Bounds on ground-state correlations in the t–J model on the square tube at n = 1/4

Spin-½ electrons move on an infinite one-dimensional lattice with sites A, B, C and D in each cell, and the operators c are projected so that no site is doubly occupied. Each cell's bonds, with the far end's cell offset in brackets, are of two types:
  α (legs): A–A(1), B–B(1), C–C(1), D–D(1), with t = 1, J = 1
  β (rungs): A–B, A–D, B–C, C–D, with t = 2, J = 4
Each site has four bonds.

  H = Σ_bonds [−t T_ij + J(S_i·S_j − (1/4) n_i n_j)],

with T_ij = Σ_σ (c†_iσ c_jσ + h.c.), n_i = n_i↑ + n_i↓ and S_i the spin at i. There are n = 1/4 electrons per site, or 1 per cell, and e is the ground-state energy per site. What can be proved about ⟨S(A0)·S(B0)⟩ and ⟨n(A0) n(B0)⟩ and about other local means, in any ground state averaged over the translations and point symmetries of H? Sites are named by position, so B1 is site B of cell 1.

Bounds and proved ranges are rounded outwards (lower ends down, upper ends up), and a tiny safety margin can shift even round values. Percentages and ratios come from the printed numbers.

Averaging also over spin rotations changes none of the means bounded here. The state's expectation values (moments) have the given density, and obey four more kinds of constraint. Minimizing and maximizing a mean over all symmetric moments that do so is a semidefinite program, whose dual certifies the range.

Positivity: ⟨O†O⟩ ≥ 0 for every O on one bond, and for all linear combinations of the following. Operators are taken from windows: those of radius 0 to 6, counted in bonds, around the site A0 hold 1, 5, 12, 20, 28, 36 and 44 sites. The largest supplies c_i. That of radius 2 supplies S_i; n_i; c†_i c_j; c_i c_j; ñ_i c_j; S_i c_j; S_i S_j. Here a pair i, j is a bond; ñ_i = n_i − 2/3. Adjoints and all spin components are included. Positivity is also imposed for all O on the sites A0 B0 C0 D0 A1. These involve 834 moments and give e ≥ −1.3189.

Energy: a ground state lies below every trial state. Uncorrelated sites, filled at random, have energy −5/64. A Fermi sea with one fixed spin direction on each site (hardly any net spin) gives e ≤ −1.0312. Matrix-product states of bond dimension 16, 40 and 100 give e ≤ −1.2944, −1.2993 and −1.3011. So the moments' energy is held below −1.3011.

Stationarity: ⟨[H, O]⟩ = 0 for every number-conserving O. A search among O of low degree gave two independent equations with no new moments, raising the bound to −1.3188.

Stability: the state is a ground state of H − μN for some chemical potential μ, so ⟨O†[H − μN, O]⟩ ≥ 0. This is imposed for linear combinations of one-site operators from the window of radius 2. Since μ is unknown, they have to conserve N. For Hermitian O it is the sum rule ⟨[O, [H, O]]⟩ ≥ 0:
  O = n(A0) gives 4⟨T(A0,B0)⟩ + 2⟨T(A0,A1)⟩ ≥ 0;
  O = Sᶻ(A0) gives ⟨T(A0,B0)⟩ − (16/3)⟨S(A0)·S(B0)⟩ + 0.5⟨T(A0,A1)⟩ − (4/3)⟨S(A0)·S(A1)⟩ ≥ 0.

The table has the proved ranges as constraints are added, and then as some are weakened again.
constraints | ⟨S(A0)·S(B0)⟩ | ⟨n(A0) n(B0)⟩ | seconds
single bonds and energy | −0.1876 to 0.0125 | 0.000 to 0.251 | <0.1
positivity and energy | −0.0504 to −0.0135 | 0.018 to 0.074 | 9
+ stationarity | −0.0494 to −0.0139 | 0.018 to 0.073 | 11
+ stability | −0.0494 to −0.0139 | 0.018 to 0.073 | 10
all four, with the mean-field ceiling −1.0312 | −0.0999 to 0.0186 | 0.000 to 0.196 | 8
no energy ceiling | −0.1251 to 0.0389 | 0.000 to 0.251 | 8
no energy ceiling and no stability | −0.1251 to 0.0626 | 0.000 to 0.251 | 7
For ⟨S(A0)·S(B0)⟩, stationarity narrows the range by 3.8%. With no ceiling it is 4.6 times as wide, and there stability cuts 13% of the range. For ⟨n(A0) n(B0)⟩, stationarity narrows the range by 1.8%. With no ceiling it is 4.6 times as wide.

With all constraints, the proved ranges are these, beside uncertified values.
mean | bonds apart | proved range | best trial state | mean field
⟨T(A0,A1)⟩ | 1 | 0.253 to 0.350 | 0.283 | 0.000
⟨T(A0,B0)⟩ | 1 | 0.345 to 0.462 | 0.418 | 0.500
⟨T(A0,C0)⟩ | 2 | 0.306 to 0.462 | 0.417 | 0.500
⟨T(A0,A2)⟩ | 2 | −0.047 to 0.123 | 0.001 | 0.000
⟨T(A0,B1)⟩ | 2 | 0.238 to 0.290 | 0.274 | 0.000
⟨S(A0)·S(B0)⟩ | 1 | −0.0494 to −0.0139 | −0.0302 | 0.0000
⟨S(A0)·S(A1)⟩ | 1 | −0.035 to 0.005 | −0.008 | −0.016
⟨S(A0)·S(A2)⟩ | 2 | −0.058 to 0.056 | 0.0003 | 0.016
⟨S(A0)·S(B1)⟩ | 2 | −0.037 to 0.003 | −0.011 | −0.016
⟨S(A0)·S(C0)⟩ | 2 | −0.052 to −0.008 | −0.030 | 0.000
⟨n(A0) n(B0)⟩ | 1 | 0.018 to 0.073 | 0.040 | 0.000
⟨n(A0) n(A1)⟩ | 1 | 0.017 to 0.087 | 0.048 | 0.063
⟨n(A0) n(B1)⟩ | 2 | 0.021 to 0.092 | 0.051 | 0.063
⟨n(A0) n(C0)⟩ | 2 | 0.018 to 0.076 | 0.041 | 0.000
⟨n(A0) n(A2)⟩ | 2 | 0.000 to 0.125 | 0.062 | 0.063

The sign of the spin correlation is antiferromagnetic for ⟨S(A0)·S(B0)⟩ and ⟨S(A0)·S(C0)⟩, and left open for ⟨S(A0)·S(A1)⟩, ⟨S(A0)·S(A2)⟩ and ⟨S(A0)·S(B1)⟩. The ranges prove, for instance, ⟨T(A0,C0)⟩ > ⟨T(A0,B1)⟩. They exclude the mean-field value of 8 of these means. The energy itself is known to 1.4% of the 1.2230 gained over the uncorrelated sites: −1.3188 ≤ e ≤ −1.3011.